A ground-state bootstrap for a spin-½ chain with XXZ, YY and ZX terms

Each site n ∈ ℤ has a spin ½, with Pauli matrices Xₙ, Yₙ, Zₙ, and

H = Σₙ [XₙXₙ₊₁Zₙ₊₂ + 0.25 (YₙYₙ₊₁ + ZₙXₙ₊₁)].

Without a trial state, bound ⟨YₙYₙ₊₁⟩ and the energy per site, e, in every translation-invariant ground state.

Bounds are rounded outwards (lower ones down, upper ones up). Widths and percentages come from the printed bounds.

A ground state is stationary and no local operator A can lower its energy, so ⟨[H, A]⟩ = 0 and ⟨A†[H, A]⟩ ≥ 0. Here

[H, Xₙ] = 2i(−0.25Yₙ₋₁Zₙ + 0.25YₙXₙ₊₁ − 0.25ZₙYₙ₊₁ + Xₙ₋₂Xₙ₋₁Yₙ),
[H, Yₙ] = 2i(0.25Zₙ₋₁Zₙ − 0.25XₙXₙ₊₁ − Xₙ₋₂Xₙ₋₁Xₙ + Xₙ₋₁ZₙZₙ₊₁ + ZₙXₙ₊₁Zₙ₊₂),
[H, Zₙ] = 2i(0.25Yₙ₋₁Xₙ − 0.25Zₙ₋₁Yₙ + 0.25XₙYₙ₊₁ − Xₙ₋₁YₙZₙ₊₁ − YₙXₙ₊₁Zₙ₊₂).

A semidefinite program over locally translation-invariant density matrices on four spins gives only ⟨YₙYₙ₊₁⟩ ≤ 1. Each line adds one equation, or the real part of one inequality, rescaled and with its strings translated to the origin. It was picked for its gain and brevity, from up to 12 violated ones tried at that step. Its value at the previous optimum and the program's new bound follow.
- A = 2X₁ + Z₂ + 2iZ₁Y₂: ⟨12X₁Z₂ + 22Y₁Y₂ + 21Z₁X₂ + 8Y₁Y₃ + 40X₁X₂Z₃ + 16Z₁X₃Z₄⟩ ≤ −12 (was 30.00), and now ⟨YₙYₙ₊₁⟩ ≤ 0.711.
- A = Y₁Z₂: ⟨X₁ + 4X₁Z₂ + Y₁X₂Y₃ + Z₁Z₂Z₃ − 4X₁X₂X₃Z₄ − 4Y₁Y₂X₃Z₄⟩ = 0 (was 0.61), and now ⟨YₙYₙ₊₁⟩ ≤ 0.706.
- A = X₁Y₂: ⟨Z₁ − 4Z₁Z₂ + 4X₁X₃ + X₁X₂X₃ + Y₁Z₂Y₃ − 4X₁X₂Y₃Y₄ − 4X₁Z₂X₃Z₄⟩ = 0 (was −0.57), and now ⟨YₙYₙ₊₁⟩ ≤ 0.698.
- A = Z₁Y₂X₃: ⟨X₁X₃ − Z₁Z₃ + 4Y₁Z₂Y₃ + 4Z₁Z₂Z₄ + Y₁X₂Y₃X₄ − Z₁Y₂Z₃Y₄⟩ = 0 (was 0.36), and now ⟨YₙYₙ₊₁⟩ ≤ 0.696.

Starting afresh from e ≤ 0.848:
- A = 3Y₂ − iZ₁Z₂: ⟨Y₁Y₂ + 10Z₁X₂ + 58X₁X₂Z₃ + 12X₁Y₂Y₃ + 12Z₁X₃Z₄⟩ ≤ −3 (was 59.49), and now e ≤ 0.312.
- A = Y₂ − iX₁X₂ + 2iZ₁Z₂: ⟨4X₁ − 2X₁Z₂ − 4Y₁Y₂ − 6Z₁X₂ + X₁X₃ − 4Y₁Y₃ − 26X₁X₂Z₃ + 8X₁Y₂Y₃ − 8X₁Z₂X₃ + 8Z₁X₃Z₄⟩ ≥ −2 (was −18.84), and now e ≤ 0.148.
- A = X₁ + iZ₁Y₂: ⟨X₁Z₂ + 2Y₁Y₂ + 2Z₁X₂ + Y₁Y₃ + 4X₁X₂Z₃⟩ ≤ −1 (was 2.15), and now e ≤ 0.071.
The short conditions tried left ⟨YₙYₙ₊₁⟩ ≥ −1 almost or wholly unchanged.

The state may be averaged over complex conjugation and over the Pauli strings that commute with H, which settles many equations. With the remaining ones that fit the window (for single strings A within it), and the inequalities of all A on k adjacent spins, the bounds are as follows. Widths are those of e, relative to the estimate |e| ≈ 0.70499 from the trial state below.

spins | k | equations | ⟨YₙYₙ₊₁⟩ | e | width / |e| | time
3 | 1 | 1 | −1 to 1 | −1.251 to 0.030 | 182% | 0.04 s
4 | 2 | 6 | −1.000 to 0.624 | −0.835 to −0.125 | 101% | 0.09 s
5 | 3 | 28 | −0.780 to 0.317 | −0.776 to −0.437 | 48% | 1 s
6 | 3 | 121 | −0.708 to 0.283 | −0.776 to −0.439 | 48% | 21 s

A matrix-product state of bond dimension 32 has ⟨YₙYₙ₊₁⟩ = −0.4748 and proves e ≤ −0.70499. On five spins:

conditions | ⟨YₙYₙ₊₁⟩
equations only | −0.917 to 1
equations, k = 1 | −0.914 to 0.820
equations, k = 2 | −0.908 to 0.535
equations, k = 3 | −0.780 to 0.317
e ≤ −0.70499 only | −0.850 to −0.041
equations, k = 3, e ≤ −0.70499 | −0.758 to −0.100

The interval from commutators, of width 1.097, is 1.4 times wider than the one from the trial energy, of width 0.809. On five spins positivity alone gives e ≥ −0.776, and commutators add nothing to these digits. Without a trial state, the best bounds are −0.708 ≤ ⟨YₙYₙ₊₁⟩ ≤ 0.283 and −0.776 ≤ e ≤ −0.439. They come from the first table's row for six spins. The programs' certificates are not printed.